Extinction rate of a population with double branching, gap filling and death by crowding

Each site of an infinite chain is empty (0) or holds a particle (1). Strings of adjacent sites change as follows:
1 → 0 at rate 1
010 → 111 at rate 0.25
101 → 111 at rate 0.5
111 → 101 at rate 0.5
Bound the gap α above the empty state: the supremum of the rates at which the mean particle number decays exponentially from every finite start.

Bounds are rounded outwards (lower ones down, upper ones up). The percentage width comes from the printed bounds.

Let [w] count the occurrences of a pattern w, with * for any site, and let a prime denote the expected rate of change. Empty sites can be eliminated, as in [10] = [1] − [11]. Then
[1]′ = −0.5[1] − [11] + 0.5[1*1] − 0.5[111]
[11]′ = 0.5[1] − 3[11] + 1.5[1*1] − 2[111] − 0.25[1*11] − 0.25[11*1] + 0.5[1111]

Lower bounds. These equations need not close. It is enough to find a combination F, at least a multiple of the particle number, with F′ ≤ −γF in every finite configuration; then α ≥ γ.
- F = [1] has F′ = −0.5[1] − [11] + 0.5[1*1] − 0.5[111]. On the configurations 1, 11, 101, 111, 1001, 1011, 1101, 1111, −F′/F is 0.50, 1.00, 0.25, 1.17, 0.50, 0.67, 0.67, 1.25. In general −F′ = 1.5[11] + 0.5[001] ≥ 0, which does not show decay.
- F = 20[1] − 7[11] = 13[1] + 7[01] has F′ = −13.5[1] + [11] − 0.5[1*1] + 4[111] + 1.75[1*11] + 1.75[11*1] − 3.5[1111]. On the configurations 1, 11, 101, 111, 1001, 1011, 1101, 1111, −F′/F is 0.68, 0.79, 0.69, 0.76, 0.68, 0.72, 0.72, 0.75. In general −F′ − 0.67F = 0.1[1] + 0.19[11] + 0.5[011] + 1.75[0011] + 0.5[0101] + 1.25[1100] ≥ 0, so α ≥ 0.67.

Upper bounds. Ending the process once its particles span more than 3 sites only speeds the decay. The shapes 1, 11, 101, 111 then have the generator G = [[−1.25,0,0,0.25], [2,−2,0,0], [2,0,−3,0.5], [0,2,1.5,−3.5]]. The vector f = (17, 27, 22, 32) has −Gf = (13.25, 20, 16, 25) ≤ 0.782f, so α ≤ 0.782. Widths 2, 4, 6, 9, 12 with f optimized give 1.25, 0.720, 0.71008, 0.709613, 0.709609 (the last in 4 s).

An F with F′ ≥ −γF likewise gives α ≤ γ. Linear programs over the patterns up to each length, verified in integers, give:
length | α ≥ | α ≤ | seconds
1 | none | 1.50 | 0.2
2 | 0.677 | 0.764 | 0.2
3 | 0.681 | 0.726 | 0.2
4 | 0.7039 | 0.71057 | 0.3
5 | 0.70884 | 0.709630 | 0.4
6 | 0.70947 | 0.709620 | 0.8
8 | 0.709600 | 0.709620 | 20

So 0.709600 ≤ α ≤ 0.709609, a width of 0.0013% of the upper bound. Of the lengths tried, 2 is the first to prove exponential extinction.